Counting the bound states of the well r²/(1 + r)⁵

In the continuum in three dimensions, H = −∇² + V(r) (ħ = 1, mass ½), with V(r) = −600r²/(1 + r)⁵. For E = 0, −3 and −9, limit the number N(ℓ) of levels below E with angular momentum ℓ, and the total Σ(2ℓ + 1)N(ℓ).

Limits and their constants are rounded outwards to the digits shown (lower ones down, upper ones up), before being turned into whole counts. The tables' limits and the percentages come from the printed numbers.

In t = ln r, N(ℓ) counts the levels of −d²/dt² − q below −λ², where λ = ℓ + ½ and q = r²(E − V). At E = 0, q = 600r⁴/(1 + r)⁵, which peaks at r ≈ 4.0. As q ≤ 49.16 ≤ 7.5², only ℓ ≤ 6 can count (Hardy). Each nodal interval needs its own share of ∫q₊^p dt, where q₊ = max(q, 0) (Bargmann for p = 1, otherwise Glaser–Martin–Grosse–Thirring):
∫q₊ dt = 150, times 1/2, gives N ≤ 75.00/λ
∫q₊² dt = 5000, times 3/16, gives N ≤ 937.5/λ³
∫q₊⁴ dt = 2700000000/323 ≈ 8359100, times 945/8192, gives N ≤ 964300/λ⁷
Solvable wells in t, with y ∝ r^b, give both limits. Pöschl and Teller's c + Ay/(1 + y)² has ⌈(√(A + b²/4) − 2√(λ² − c))/b − ½⌉ levels. A negative count means none. Interval arithmetic proves:
(a) Aimed at ℓ = 4, y = (r/4.3)^(3/4) allows q ≥ −72.15 + 480y/(1 + y)², so N ≥ ⌈28.716 − 8√(λ² + 72.15)/3⌉.
(b) Aimed at ℓ = 0, y = (r/5.9)^(5/4) allows q ≥ −2.96 + 176y/(1 + y)², so N ≥ ⌈10.124 − 8√(λ² + 2.96)/5⌉.
(c) Aimed at ℓ = 4, y = (r/4.5)^(3/2) allows q ≤ 7.9 + 180y/(1 + y)², so N ≤ ⌈8.459 − 4√(λ² − 7.9)/3⌉ for λ² > 7.9.
(d) Aimed at ℓ = 0, y = (r/6.3)^(5/4) allows q ≤ 0.15 + 256y/(1 + y)², so N ≤ ⌈12.310 − 8√(λ² − 0.15)/5⌉.
The table has the three integral limits that depend on λ, which are to be rounded down, and the lettered ones, which are to be rounded up. Then come the range that all the limits prove, and the true N from a validated node count.
ℓ | p=1 | p=2 | p=4 | (a) | (b) | (c) | (d) | proved | N
0 | 150 | 7500 | 124000000 | 6.02 | 7.25 | none | 11.81 | 8–12 | 10
1 | 50.0 | 278 | 56500 | 5.71 | 6.47 | none | 9.992 | 7–10 | 8
2 | 30.0 | 60.0 | 1580 | 5.10 | 5.26 | none | 8.36 | 6–9 | 7
3 | 21.5 | 21.9 | 150 | 4.21 | 3.88 | 5.68 | 6.75 | 5–6 | 5
4 | 16.7 | 10.3 | 25.9 | 3.08 | 2.41 | 3.78 | 5.14 | 4 | 4
5 | 13.7 | 5.64 | 6.34 | 1.73 | 0.90 | 2.16 | 3.54 | 2–3 | 2
6 | 11.6 | 3.42 | 1.97 | 0.19 | −0.64 | 0.65 | 1.93 | 1 | 1
The total, 175, is bracketed by 8 + 21 + 30 + 35 + 36 + 22 + 13 = 165 and 12 + 30 + 45 + 42 + 36 + 33 + 13 = 211. For ℓ ≤ 6, Bargmann alone allows 1027, and all the integrals 755. Numerically, as λ rises from ½, N drops at λ ≈ 0.6969, 1.4114, 2.1071, 2.7887, 3.4592, 4.1207, 4.7745, 5.4219, 6.0635 and 6.7001. These have Σλ ≈ 37.5440 and Σλ³ ≈ 937.489, which are 50% and 99.999% of their Lieb–Thirring limits, 75.00 and 937.5.

At E = −3, q = 600r⁴/(1 + r)⁵ − 3r², which peaks at r ≈ 2.1 and vanishes at 0.0871 and 4.05. As q ≤ 27.55 ≤ 5.5², only ℓ ≤ 4 can count. The integrals are about 37.452, 753.49 and 413220, so N ≤ 18.73/λ, 141.3/λ³ and 47670/λ⁷.
Morse's c + A(2y − y²) has ⌈(√A − √(λ² − c))/|b| − ½⌉ levels.
(a) Aimed at ℓ = 3, y = r/2.1 allows q ≥ −15.59 + 43(2y − y²), so N ≥ ⌈6.057 − √(λ² + 15.59)⌉.
(b) Aimed at ℓ = 0, y = (r/2.3)^(5/4) allows q ≥ −3.59 + 28(2y − y²), so N ≥ ⌈3.733 − 4√(λ² + 3.59)/5⌉.
(c) Aimed at ℓ = 3, y = (r/1.9)³ allows q ≤ 4.95 + 100y/(1 + y)², so N ≤ ⌈2.871 − 2√(λ² − 4.95)/3⌉ for λ² > 4.95.
(d) Aimed at ℓ = 0, y = (r/1.8)^(5/2) allows q ≤ 124y/(1 + y)², so N ≤ ⌈3.983 − 4λ/5⌉.
ℓ | p=1 | p=2 | p=4 | (a) | (b) | (c) | (d) | proved | N
0 | 37.5 | 1140 | 6110000 | 2.07 | 2.16 | none | 3.59 | 3–4 | 3
1 | 12.5 | 41.9 | 2800 | 1.83 | 1.79 | none | 2.79 | 2–3 | 3
2 | 7.50 | 9.05 | 78.2 | 1.38 | 1.22 | 2.12 | 1.99 | 2 | 2
3 | 5.36 | 3.30 | 7.41 | 0.78 | 0.54 | 1.07 | 1.19 | 1–2 | 1
4 | 4.17 | 1.56 | 1.28 | 0.07 | −0.18 | 0.27 | 0.39 | 1 | 1
The total, 38, is bracketed by 3 + 6 + 10 + 7 + 9 = 35 and 4 + 9 + 10 + 14 + 9 = 46.

At E = −9, q = 600r⁴/(1 + r)⁵ − 9r², which peaks at r ≈ 1.3 and vanishes at 0.189 and 2.14. As q ≤ 11.43 ≤ 3.5², only ℓ ≤ 2 can count. The integrals are about 11.8182, 98.027 and 9173.7, so N ≤ 5.910/λ, 18.39/λ³ and 1059/λ⁷.
(a) Aimed at ℓ = 0, y = (r/1.3)^(5/4) allows q ≥ −5.08 + 15(2y − y²), so N ≥ ⌈2.598 − 4√(λ² + 5.08)/5⌉.
(b) Aimed at ℓ = 2, y = (r/1.3)³ allows q ≤ 0.61 + 44y/(1 + y)², so N ≤ ⌈1.767 − 2√(λ² − 0.61)/3⌉ for λ² > 0.61.
(c) Aimed at ℓ = 0, y = (r/1.1)⁴ allows q ≤ 0.21 + 72y/(1 + y)², so N ≤ ⌈1.680 − √(λ² − 0.21)/2⌉.
ℓ | p=1 | p=2 | p=4 | (a) | (b) | (c) | proved | N
0 | 11.9 | 148 | 136000 | 0.75 | none | 1.58 | 1–2 | 1
1 | 3.94 | 5.45 | 61.99 | 0.43 | 0.92 | 0.97 | 1 | 1
2 | 2.37 | 1.18 | 1.74 | −0.10 | 0.19 | 0.46 | 0–1 | 1
The total, 9, is bracketed by 1 + 3 = 4 and 2 + 3 + 5 = 10.